Exactly solvable pieces for the SU(3) Heisenberg model on a 3/8-depleted simple cubic lattice, J = (1, 1/4, 1/2)

SU(3) spins, each with three colours, sit on an infinite simple cubic lattice with 3/8 of its sites removed. Its 3D cell has five sites (A1, A2, B1, B2, C), and A2(1,0,0) is A2 shifted by (1,0,0) cells. Each cell's eight bonds form three symmetry classes:
class 1, J₁ = 1: A1–A2, A1–A2(1,0,0), A1–A2(0,1,0), A1–A2(1,1,0) (making sheets)
class 2, J₂ = 1/4: A1–B1, A2–B2(0,0,1) (making dimers)
class 3, J₃ = 1/2: B1–C, B2–C (making three-site paths)
H = Σ J Pᵢⱼ counts each bond once, and Pᵢⱼ swaps two sites' colours. Bound the ground-state energy per site, e.

Decimal bounds are rounded outwards (lower ones down, upper ones up). Gaps and percentages come from the printed numbers.

Let pₖ be the mean of ⟨P⟩ over class k. The classes have 4/5, 2/5 and 2/5 bonds per site, so e = (4/5)p₁ + (1/10)p₂ + (1/5)p₃. An operator inequality on a small piece, averaged over its symmetry copies, constrains p₁, p₂ and p₃ in any state. Minimizing e under such constraints gives a lower bound. A piece's sites are numbered as listed. The sum C of all swaps within a set equals Σ (column − row) over the boxes of its Young diagram, which has at most three rows, and subsets' diagrams combine by the Littlewood–Richardson rule. Diagrams are given by row lengths, in the order of the C terms.

Single bonds allow −1 ≤ p₁, p₂, p₃ ≤ 1, so e ≥ −11/10, with the optimum p = (−1, −1, −1).

Stars.
(a) On the four-arm star {A1, A2, A2(1,0,0), A2(0,1,0), A2(1,1,0)}, P₁₂+P₁₃+P₁₄+P₁₅ = C(1…5) − C(2…5) has minimum −2, at [2,2,1] [2,2] (C = −2, 0) and [3,1,1] [3,1] (C = 0, 2), and next −1, at [4,1] [4] (C = 5, 6). Its four bonds of class 1 give 4p₁ ≥ −2, which the last optimum's −4 violates.
(b) On the five-arm star {A1, A2, B1, A2(1,0,0), A2(0,1,0), A2(1,1,0)}, P₁₂+P₁₃+P₁₄+P₁₅+P₁₆ = C(1…6) − C(2…6) has minimum −2, at [3,2,1] [3,2] (C = 0, 2) and [4,1,1] [4,1] (C = 3, 5), and next −1, for example at [2³] [2,2,1] (C = −3, −2). Its bonds 1–2, 1–4, 1–5, 1–6 (class 1) and 1–3 (class 2) give 4p₁ + p₂ ≥ −2, which the last optimum's −5 violates.
By p₃ ≥ −1, (a) and (b), e = (1/5)p₃ + (1/10)(4p₁) + (1/10)(4p₁ + p₂) ≥ −1/5 − 1/5 − 1/5 = −3/5, now at p = (−1/2, 0, −1).

Complete multipartite pieces.
(c) On the square {A1, A1(1,0,0), A2(1,0,0), A2(1,1,0)} (opposite corners first), P₁₃+P₁₄+P₂₃+P₂₄ = C(1…4) − C(3,4) − C(1,2) has minimum −2, at [2,1,1] [2] [1,1] (C = −2, 1, −1) and [2,2] [2] [2] (C = 0, 1, 1), up to swapping like groups of sites, and next 0, for example at [2,1,1] [1,1] [1,1] (C = −2, −1, −1). Its four bonds of class 1 give 4p₁ ≥ −2, which the last optimum's −2 just meets.
They gain nothing, as p = (−1/2, 0, −1) still satisfies the one inequality kept for these pieces.

Trial states give upper bounds.
A group of n sites, antisymmetrized in n colours, has P = −1 inside. Between groups of n and m sites with s colours in common, ⟨P⟩ = s/(nm).
Colour {A1, A1(1,0,0), A2(1,0,0)} with 1,2,3, {A2, A1(−1,0,0), A2(−1,0,0)} with 1,2,3, {B1, B2, C} with 1,2,3, {B1(0,0,1), B2(0,0,1), C(0,0,1)} with 1,2,3 and {B1(0,0,2), B2(0,0,2), C(0,0,2)} with 1,2,3, and repeat by (2,−1,0), (1,1,0) and (1,0,1). Then p₁ = (4 × (−1) + 8 × 1/3)/12 = −1/9, p₂ = 1/3 and p₃ = −1, so e ≤ −23/90 < −0.2555.
Random colours have e = 11/30, and the trial state gains 28/45 on that.

Each row keeps the pieces above it, except in the last column. Gaps run from the exact fractions above to the −23/90 of the trial state, relative to that gain.
pieces added | inequalities kept for these pieces (the strongest for each left side) | e ≥ | gap | e ≥ from these and single bonds
single bonds | 6 | −1.1000 | 136% | −1.1000
stars | 7 | −0.6000 | 55% | −0.6000
complete multipartite pieces | 1 | −0.6000 | 55% | −0.7000
The last column also rests on:
  for complete multipartite pieces, e = (1/10)p₂ + (1/5)p₃ + (1/5)(4p₁) ≥ −1/10 − 1/5 − 2/5 = −7/10
Of the inequalities kept in all rows together, five aren't printed above, as no bound in the table needs them.

So −0.6000 ≤ e ≤ −0.2555. The trial state leaves slack 0 in p₃ ≥ −1, 14/9 in (a) and 17/9 in (b). Multiplied by 1/5, 1/10 and 1/10, that is 0%, 45% and 55% of the gap of 31/90. With e ≤ −23/90, the inequalities above force −0.500 ≤ p₁ ≤ 0.056; p₃ ≤ 0.723.

With unweighted pieces alone, the bound depends on the number of colours as follows:
colours | inequalities that decide | e ≥
2 | 2p₃ ≥ −1 (two-arm star); 4p₁ ≥ −1 (four-arm star); 4p₁ + p₂ ≥ −1 (five-arm star) | −3/10
3 | p₃ ≥ −1 (bond); 4p₁ ≥ −2 (four-arm star); 4p₁ + p₂ ≥ −2 (five-arm star) | −3/5
4 | p₃ ≥ −1 (bond); 4p₁ ≥ −3 (four-arm star); 4p₁ + p₂ ≥ −3 (five-arm star) | −4/5
5 | p₁ ≥ −1 (bond); p₃ ≥ −1 (bond); 4p₁ + p₂ ≥ −4 (five-arm star) | −1
6 or 8 | p₁ ≥ −1 (bond); p₂ ≥ −1 (bond); p₃ ≥ −1 (bond) | −11/10